A ±J spin glass on the triangular lattice, repeating every 16 sites

The infinite triangular lattice consists of the integer points (x, y), with metric R² = x² + xy + y². Spins σ = ±1 have H = −Σ J σσ′, with bonds on the pairs at R² = 1. The couplings have periods (4,0) and (0,4). Counting x from 0 along each row, the rows y = 0 to 3 of a cell are abcd, efgh, ijkl, mnop. Two letters name a bond, which may cross into the next cell. Unless listed, J = 1.

Sample 1: J = −1 on ef, ei, el, fg, hl, ip, jn.
Sample 2: J = −1 on an, bc, be, dg, dm, ef, ei, el, gj, ip, jk, jn, mp.
Sample 3: J = −1 on am, bn, cp, ef, eh, ei, fg, gk, hl, ij, il, jm, no.
Sample 4: J = −1 on bf, bn, eh, fi, gj, il, im, kl, ko, lo, mp.

Bound each sample's ground-state energy per cell, E₀, over all configurations of the infinite lattice.

Per cell, E = −S + 2W, where S is the sum of the strengths |J|, and W is that sum over the broken (positive) terms. A loop with a negative product of J is frustrated: it must break a bond. If such loops are weighted so that those through each term add to at most its strength, their total weight is at most W. Those tried here repeat no letter, and loops must close in the infinite lattice.

Sample 1 has S = 48. Its shortest candidates have 3 terms (bef, cfg, fgj, hkl, ilp, imp, jkn, jmn), and the best weights give W ≥ 5. Breaking be, fg, hk, ip, jn in every cell would pay for these, but gives abfe no break. Allowing up to 4, 5 terms (26, 68 candidates) gives 6, 7.
The certificate puts weight 1 on fgj, ilp, jkn, beif, ehkl, abcfe, ghlok. So E₀ ≥ −48 + 2·7 = −34.
Setting σ = +1 on the whole cell breaks ef, ei, el, fg, hl, ip, jn, so W = 7 and E₀ = −34. The shortest loops proved 71% of W. A ground state can break terms with spare strength only at zero density, and here these are ad, ah, am, an, bn, bo, cd, cg, co, cp, dg, dh, dm, dp, ij, im, jm, mn, mp, no, op.

Sample 2 has S = 48. Its shortest candidates have 3 terms (abe, abn, adm, amn, bcf, bco, cdg, dgh, ehl, fgj, ilp, jmn), and the best weights give W ≥ 8. Breaking ab, am, bc, dg, eh, fg, il, mn in every cell would pay for these, but gives aelh no break. Allowing up to 4, 5 terms (36, 88 candidates) gives 17/2, 9.
The certificate puts weight 1 on abe, adm, bco, dgh, ehl, ilp, jmn, fgkj, cfijg. So E₀ ≥ −48 + 2·9 = −30.
Setting σ = +1 only on b, c, d, f, i, j, m, and reversing all spins with each step of (0,4), breaks ab, ad, bc, cg, dh, el, fg, il, mn, so W = 9 and E₀ = −30. The shortest loops proved 89% of W. Strength is spare on ah, an, bf, bn, cd, cp, dp, ef, ei, hk, im, kl, kn, ko, lo, mp, no, op.

Sample 3 has S = 48. Its shortest candidates have 3 terms (abn, adm, aeh, amn, bef, cdp, cfg, cop, fgj, fij, ghk, gjk, hkl, ilp, jmn, kno), and the best weights give W ≥ 12. Breaking ae, am, an, be, cf, cp, fj, gk, hl, il, kn, mn in every cell would pay for these, but gives bcgf no break. Allowing up to 4, 5 terms (46, 102 candidates) gives 25/2, 13.
The certificate puts weight 1 on aeh, abn, adm, bef, cfg, cdp, fij, gjk, hkl, jmn, kno, ilop, eimpl. So E₀ ≥ −48 + 2·13 = −22.
Setting σ = +1 on the whole cell breaks am, bn, cp, ef, eh, ei, fg, gk, hl, ij, il, jm, no, so W = 13 and E₀ = −22. The shortest loops proved 92% of W. Strength is spare on bc, bo, co, dg, dh, gh.

Sample 4 has S = 48. Its shortest candidates have 3 terms (abn, aeh, bcf, bef, bno, dmp, efi, ehl, eil, fgj, fij, gjk, hkl, ijm, ilp, klo, kno, lop), and the best weights give W ≥ 10. Breaking ab, bf, dm, eh, ei, gj, ij, kl, lp, no in every cell would pay for these, but gives aebn no break. Allowing up to 4, 5 terms (38, 88 candidates) gives 21/2, 11.
The certificate puts weight 1 on aeh, abn, bef, eil, fij, gjk, hkl, kno, lop, dmip, adcpm. So E₀ ≥ −48 + 2·11 = −26.
Setting σ = +1 on the whole cell breaks bf, bn, eh, fi, gj, il, im, kl, ko, lo, mp, so W = 11 and E₀ = −26. The shortest loops proved 91% of W. Strength is spare on bc, bo, cf, cg, co, dg, dh, fg, gh, jm, jn, mn.

All this took 0.3 s, with the cell's loops already listed.